Order of two Bloch levels at Γ in a body-centred tetragonal lattice with space group I4₁/amd

A particle in the infinite continuum has H = −∇² + V, with

V = 0.8 C₁ − 0.4 C₂
C₁ = cos x cos z − sin y sin z
C₂ = cos x cos 3z + sin y sin 3z

The coordinates are the phases bᵢ·r of the conventional cell's reciprocal basis, so ∇² = ∂x² + ∂y² + 0.75∂z², with energies in units of ħ²b₁²/2m. Reciprocal vectors G = (h, j, l) have integer entries with h + j + l even, and |G|² = h² + j² + 0.75l².

At Bloch vector k = (0, 0, 0), sector A is even under (x, y, z) → (x, −y + π, z) and (x, y + π, −z), and odd under (−x, y, z). Sector B is even under (−x, y, z), and odd under (−y + π/2, −x + 3π/2, z + π/2) and (−y + π/2, −x + π/2, −z + 3π/2). Bound their lowest levels, E_A and E_B, and Δ = E_B − E_A.

Bounds are rounded outwards (lower ones down, upper ones up). Percentages and bounds on Δ come from the printed numbers.

Term by term V ≥ −(0.8×2 + 0.4×2) = −2.4, and subdividing the cell proves V ≥ v = −1.7.

Sector A has symmetrized waves of kinetic energy 1.75, 4, 5, …, of which 14 are needed.

function | kinetic energy t | mean square
f₁ = sin x cos z | 1.75 | 1/4
f₂ = sin 2x | 4 | 1/2
f₃ = sin x sin y sin 2z | 5 | 1/8
f₄ = sin 2x sin y sin z | 5.75 | 1/8
f₅ = sin x cos 2y cos z | 5.75 | 1/8
f₆ = sin 2x cos 2z | 7 | 1/4
f₇ = sin x cos 3z | 7.75 | 1/4
f₈ = sin 2x sin y sin 3z | 11.75 | 1/8
f₉ = sin x cos 2y cos 3z | 11.75 | 1/8
f₁₀ = sin x sin y sin 4z | 14 | 1/8
f₁₁ = sin 2x cos 4z | 16 | 1/4
f₁₂ = sin x cos 5z | 19.75 | 1/4
f₁₃ = sin 2x sin y sin 5z | 23.75 | 1/8
f₁₄ = sin x cos 2y cos 5z | 23.75 | 1/8

C₁f₁ = (1/4) f₂ − (1/2) f₃ + (1/4) f₆
C₂f₁ = (1/2) f₃ + (1/4) f₆ + (1/2) f₁₀ + (1/4) f₁₁
Vf₁ = 0.2 f₂ − 0.6 f₃ + 0.1 f₆ − 0.2 f₁₀ − 0.1 f₁₁
C₁f₃ = −(1/4) f₁ + (1/4) f₄ + (1/4) f₅ + (1/4) f₇ + (1/4) f₈ − (1/4) f₉
C₂f₃ = (1/4) f₁ − (1/4) f₄ − (1/4) f₅ − (1/4) f₁₂ + (1/4) f₁₃ + (1/4) f₁₄
Vf₃ = −0.3 f₁ + 0.3 f₄ + 0.3 f₅ + 0.2 f₇ + 0.2 f₈ − 0.2 f₉ + 0.1 f₁₂ − 0.1 f₁₃ − 0.1 f₁₄

So f₁ has energy θ = 1.75, and squared couplings (after normalization) w₂ = 0.2²×2 = 0.08, w₃ = 0.6²/2 = 0.18, w₆ = 0.1² = 0.01, w₁₀ = 0.2²/2 = 0.02 and w₁₁ = 0.1² = 0.01. Orthogonal to f₁ and f₃, H ≥ t + v ≥ 4 − 1.7 = 2.3. So E = 1.579 is a lower bound if the Schur complement of H − E on f₁ and f₃ is nonnegative. Each other function lowers that by at most the product of its couplings over t + v − E, which leaves 1/4 × [[a, b], [b, c]], with
a = 0.171 − 0.08/0.721 − 0.01/3.721 − 0.02/10.721 − 0.01/12.721 ≥ 0.0547
c = 1.7105 − 0.09/2.471 − 0.04/4.471 − 0.04/8.471 − 0.01/16.471 − 0.01/20.471 ≥ 1.6593
b = −0.3
As a > 0 and ac ≥ b², E_A ≥ 1.579. From above, f₁ + u f₃ has energy (1.75 − 0.6 u + 2.5 u²)/(1 + 0.5 u²), and u = 0.18 gives E_A ≤ 1.696.

Sector B starts at t = 1.75, 3, 4, …, of which eleven are needed.

function | t | mean square
g₁ = cos x cos z + sin y sin z | 1.75 | 1/2
g₂ = cos 2z | 3 | 1/2
g₃ = cos 2x + cos 2y | 4 | 1
g₄ = cos 2x sin y sin z − cos x cos 2y cos z | 5.75 | 1/4
g₅ = cos 2x cos 2z − cos 2y cos 2z | 7 | 1/2
g₆ = cos x cos 3z − sin y sin 3z | 7.75 | 1/2
g₇ = cos 3x cos z − sin 3y sin z | 9.75 | 1/2
g₈ = cos 2x sin y sin 3z + cos x cos 2y cos 3z | 11.75 | 1/4
g₉ = cos x sin y sin 4z | 14 | 1/8
g₁₀ = cos 3x cos 3z + sin 3y sin 3z | 15.75 | 1/2
g₁₁ = cos 2x cos 4z + cos 2y cos 4z | 16 | 1/2

C₁g₁ = (1/2) g₂ + (1/4) g₃ + (1/4) g₅
C₂g₁ = (1/2) g₂ + (1/4) g₅ + g₉ + (1/4) g₁₁
Vg₁ = 0.2 g₂ + 0.2 g₃ + 0.1 g₅ − 0.4 g₉ − 0.1 g₁₁
C₁g₃ = (1/2) g₁ − g₄ + (1/2) g₇
C₂g₃ = (1/2) g₆ + g₈ + (1/2) g₁₀
Vg₃ = 0.4 g₁ − 0.8 g₄ − 0.2 g₆ + 0.4 g₇ − 0.4 g₈ − 0.2 g₁₀

Here θ = 1.75, and w₂ = 0.2² = 0.04, w₃ = 0.2²×2 = 0.08, w₅ = 0.1² = 0.01, w₉ = 0.4²/4 = 0.04 and w₁₁ = 0.1² = 0.01. Keeping g₁ and g₃, with E = 1.219 below 3 − 1.7:
a = 0.531 − 0.04/0.081 − 0.01/4.081 − 0.04/11.081 − 0.01/13.081 ≥ 0.0303
c = 5.562 − 0.32/2.831 − 0.04/4.831 − 0.16/6.831 − 0.08/8.831 − 0.04/12.831 ≥ 5.405
b = 0.4
As a > 0 and ac ≥ b², E_B ≥ 1.219. From above, g₁ + u g₃ has energy (1.75 + 0.8 u + 8 u²)/(1 + 2 u²), and u = −0.088 gives E_B ≤ 1.715.

So far −0.477 ≤ Δ ≤ 0.136, which leaves the order open. Now let P project on a sector's n functions of least kinetic energy, listed above or not. Ritz's upper bound ignores the rest. Schur's lower bound keeps the couplings to them, but lowers V to −1.7 among them. Aronszajn's lowers W = V + 1.7 ≥ 0 to WP(PWP)⁻¹PW, and also bounds the second level, which Temple's inequality needs.

sector | n | Ritz (upper) | Schur | Aronszajn | Temple | (upper − best lower)/splitting | time
A | 1 | 1.75 | 1.53 | 1.55 | 1.29 | 854% | 3 ms
A | 3 | 1.6619 | 1.6515 | 1.6521 | 1.6346 | 42% | 4 ms
A | 7 | 1.6576 | 1.6542 | 1.6543 | 1.6420 | 14% | 3 ms
A | 16 | 1.6571 | 1.6543 | 1.6543 | 1.6435 | 12% | 3 ms
A | 38 | 1.65467534 | 1.65467436 | 1.65467436 | 1.65466345 | 0.0042% | 5 ms
A | 84 | 1.65467443 | 1.65467441 | 1.65467441 | 1.65467412 | 8.5×10⁻⁵% | 12 ms
B | 1 | 1.75 | 1.21 | 1.23 | no bound | 2221% | 3 ms
B | 3 | 1.6851 | 1.6762 | 1.6763 | 1.6347 | 38% | 3 ms
B | 7 | 1.6822 | 1.6775 | 1.6775 | 1.6433 | 20% | 4 ms
B | 16 | 1.678177 | 1.678076 | 1.678077 | 1.676918 | 0.43% | 4 ms
B | 36 | 1.67808639 | 1.67808586 | 1.67808586 | 1.67807193 | 0.0023% | 4 ms
B | 81 | 1.67808589 | 1.67808588 | 1.67808588 | 1.67808588 | 4.3×10⁻⁵% | 10 ms

Hence 0.02341145 ≤ Δ ≤ 0.02341148, and A is lower. Among all the levels at this k (uncertified), E_A is shared by bands 5 and 6 and E_B is band 7.

First-order perturbation theory gives Δ = 0, missing the splitting. Second order gives 1.75 − 0.08/2.25 − 0.18/3.25 − 0.01/5.25 − 0.02/12.25 − 0.01/14.25 ≈ 1.65482 for A, which is provably too high, by about 0.62% of |Δ|. For B it gives 1.75 − 0.04/1.25 − 0.08/2.25 − 0.01/5.25 − 0.04/12.25 − 0.01/14.25 ≈ 1.67657, which is provably too low, by about 6.5% of |Δ|.

Against E_B ≈ 1.678086, at n = 7 the Ritz value, 1.682179, is 0.004093 too high and the Schur bound, 1.677539, is 0.000547 too low. The omitted part of the state has mean kinetic energy 14 and mean potential −0.3 (uncertified), where the bound assumes −1.7. Giving every omitted function the least of their kinetic energies, 11, makes the Schur bound 1.675490, which multiplies its error by 4.7. Using the floor −2.4 instead makes the Schur bound 1.677220, which multiplies its error by 1.6.